Weighted clusters for the transverse-field Ising ferromagnet on a partly bond-decorated Cairo pentagonal lattice, J = (−1, −1), h = 1.5

Spins 1/2 with Pauli matrices X, Y, Z sit on the infinite Cairo pentagonal lattice with an extra site on each bond of one kind. Its 2D cell has eight sites (A1, A2, B1 to B4, C1, C2), and B4(0,1) is B4 shifted by (0,1) cells. Each cell's twelve bonds form two symmetry classes:
class 1, J₁ = −1: A1–B1, A1–B2, A1–B3, A1–B4(0,1), A2–B1, A2–B2(−1,−1), A2–B3(−1,0), A2–B4 (original bonds, making a connected net)
class 2, J₂ = −1: B1–C1, B2–C1(1,0), B3–C2, B4–C2 (making three-site paths)
H = Σ J ZᵢZⱼ − h Σ Xᵢ counts each bond once, with h = 1.5. Bound the ground-state energy per site, e.

Bounds are rounded outwards (lower ones down, upper ones up), and a tiny safety margin can shift even round values. Unless stated otherwise, gaps and percentages come from the printed numbers.

Let z₁, z₂ be the means of ⟨ZZ⟩ over each class and x(A), x(B), x(C) those of ⟨X⟩ over each letter's sites. Then e = −z₁ − 0.5 z₂ − 0.375 x(A) − 0.75 x(B) − 0.375 x(C). A site's X term anticommutes with its half of its bonds, of norm 2 at an A site, 1.5 at a B site and 1 at a C site. Their squares add, so e ≥ −(1/4)√(1.5² + 2²) − (1/2)√(1.5² + 1.5²) − (1/4)√(1.5² + 1²) ≥ −2.1364.

Any state bounds e from above. These repeat a unit along the given cell vectors, perhaps with commuting or disjoint gates on top, so that interval arithmetic can evaluate them on the infinite lattice.
optimized unit | repeated by | e ≤
eight unentangled spins | (1,0) (0,1) | −1.8915
eight spins with 12 commuting gates exp(−iθSᶻSᶻ), one a bond, in local axes | (1,0) (0,1) | −1.9034
one 16-site and one 8-site cluster | (1,0) (0,3) | −1.9014
one 16-site cluster joined by four 4-site gates | (1,0) (0,2) | −1.9042

For Anderson's cluster bound, spread one cell's total couplings, −8 for z₁, −4 for z₂, −3 for x(A), −6 for x(B) and −3 for x(C), over the matching terms in a cluster, to make an operator W. Averaged over its symmetry copies, ⟨W⟩ = 8e in the ground state, so e ≥ λ/8 for its lowest eigenvalue λ. The weights can be tuned, and other terms added with weights that cancel over equivalent places, since neither changes that average. These are six of 47 clusters tried with tuned weights, each the best trade-off of bound and simplicity in its size range, except IV, picked as a weaker contrast:
I, B1 with its three neighbours and one further site: B1, C1, B2(−1,0), A1, A2
II, B1 with its three neighbours and three further sites: B1, C1, B2(−1,0), A1, A2, B3(−1,0), B4(0,1)
III, C1 with its two neighbours and six further sites: C1, B1, B2(−1,0), A1, A2, A1(−1,0), A2(0,1), B3(−1,0), B4(0,1)
IV, A1 with its four neighbours and four further sites: A1, B1, B2, B3, B4(0,1), C1, C2, C1(1,0), C2(0,1)
V, C1 with its two neighbours and eight further sites: C1, B1, B2(−1,0), A1, A2, A1(−1,0), A2(0,1), B3(−1,0), B4(0,1), C2(−1,0), C2(0,1)
VI, C1 with its two neighbours and ten further sites: C1, B1, B2(−1,0), A1, A2, A1(−1,0), A2(0,1), B3(−1,0), B4(0,1), B3, B4, B3(−1,1), B4(−1,1)

The table has certified lower bounds on e, with the number of free weights in brackets. The gap is from a row's best bound to the best trial state's energy, relative to that energy's magnitude, 1.9042.
cluster | sites | bonds by class | equal weights | tuned weights | added pair terms | added three-site terms | gap | seconds
I | 5 | 2+2 | −2.0470 | −1.9396 (2) | −1.9389 (4) | −1.9389 (6) | 1.8% | <0.1
II | 7 | 4+2 | −1.9793 | −1.9235 (4) | −1.9204 (11) | −1.9200 (27) | 0.83% | 0.3
III | 9 | 8+2 | −1.9290 | −1.9160 (2) | −1.9143 (7) | −1.9143 (12) | 0.53% | 0.4
IV | 9 | 4+4 | −1.9237 | none free | none free | none free | 1.0% | <0.1
V | 11 | 8+4 | −1.9235 | −1.9130 (4) | −1.9123 (14) | −1.9123 (31) | 0.43% | 1
VI | 13 | 12+2 | −1.9644 | −1.9105 (4) | −1.9078 (20) | not run | 0.19% | 8
On VI, tuned weights close 90% of the gap from −1.9644 and added pair terms 4.5%.

Number the sites of III from 1 to 9. Each row's terms share its weight evenly.
for | terms | equal weight | mean in a ground state of that W | tuned weight
z₁ | 2–4, 2–5, 3–6, 3–7 | −4 | 0.745 | −5.9
z₁ | 4–9, 5–8, 6–8, 7–9 | −4 | 0.658 | −2.1
z₂ | 1–2, 1–3 | −4 | 0.664 | −4
x(A) | 4, 5, 6, 7 | −3 | 0.522 | −3
x(B) | 2, 3 | −3 | 0.501 | −5
x(B) | 8, 9 | −3 | 0.685 | −1
x(C) | 1 | −3 | 0.679 | −3
Equal weights let x(B) be 0.501 on site 2 but 0.685 on the equivalent site 8. Tuning gives these two terms the weights −2.5 and −0.50, and both means become 0.574 in a mixture of the tuned W's lowest states. With these rounded weights, interval Cholesky factorization proves W ≥ −15.3288, so e ≥ −1.9161. The table's −1.9160 comes from a separate certificate, with the weights tuned to seven decimals.

That optimum still tells apart operators that the lattice makes equivalent. Added terms equalize the sets (a) and (b) in turn, each the best of up to four tried, using two of the five further free weights.
set | added terms | mean just before its turn | weight
(a) | Z₄Z₅, Z₆Z₇ | 0.747 | 0.7
(a) | Z₄Z₇, Z₅Z₆ | 0.726 | −0.7
(b) | Y₂Y₄, Y₂Y₅, Y₃Y₆, Y₃Y₇ | −0.132 | −0.4
(b) | Y₄Y₉, Y₅Y₈, Y₆Y₈, Y₇Y₉ | −0.107 | 0.4
The seven earlier weights are now −7.7, −0.3, −4, −3, −5.9, −0.1, −3. With this rounding, W ≥ −15.3164, so e ≥ −1.9146, a gain of 0.0015. With unrounded weights, the two steps bring 41% and 59% of the gain. The table's −1.9143 comes from a separate certificate, with all seven free weights tuned to seven decimals.

The best lower bound is the table's entry for VI with added pair terms, whose certificate isn't printed. So −1.9078 ≤ e ≤ −1.9042, which is 0.0127 to 0.0163 below the unentangled state's −1.8915. Quantum Monte Carlo on 800 sites at temperature 1/10 gives an uncertified −1.9046 ± 0.0003.
uncertified mean | optimum of cluster VI | best trial state | difference × coefficient in e
z₁ | 0.7492 | 0.7644 | −0.0152
z₂ | 0.6326 | 0.6432 | −0.0053
x(A) | 0.4559 | 0.4306 | 0.0095
x(B) | 0.5500 | 0.5345 | 0.0116
x(C) | 0.6903 | 0.6824 | 0.0030
The last column adds up to 0.0036, which is cluster VI's gap.

Retuning cluster V, without added terms, at other values of h gives these bounds, beside some of its uncertified means:
h | e ≥ | x(A) | x(B) | x(C)
0 | −1.5001 | 0.00 | 0.00 | 0.00
0.5 | −1.5445 | 0.13 | 0.17 | 0.25
1 | −1.6793 | 0.27 | 0.35 | 0.48
2 | −2.2643 | 0.77 | 0.79 | 0.88
2.5 | −2.6969 | 0.89 | 0.89 | 0.94
3.5 | −3.6348 | 0.96 | 0.95 | 0.98
Used as a trial state at another h, the original ground state has energy e + (−0.25 x(A) − 0.5 x(B) − 0.25 x(C))(h − 1.5), which can't be below that row's bound. Since e ≤ −1.9042, h = 2 gives 0.25 x(A) + 0.5 x(B) + 0.25 x(C) ≤ (−2.2643 + 1.9042)/(−0.5) ≤ 0.721 and h = 1 gives 0.25 x(A) + 0.5 x(B) + 0.25 x(C) ≥ (−1.6793 + 1.9042)/0.5 ≥ 0.449.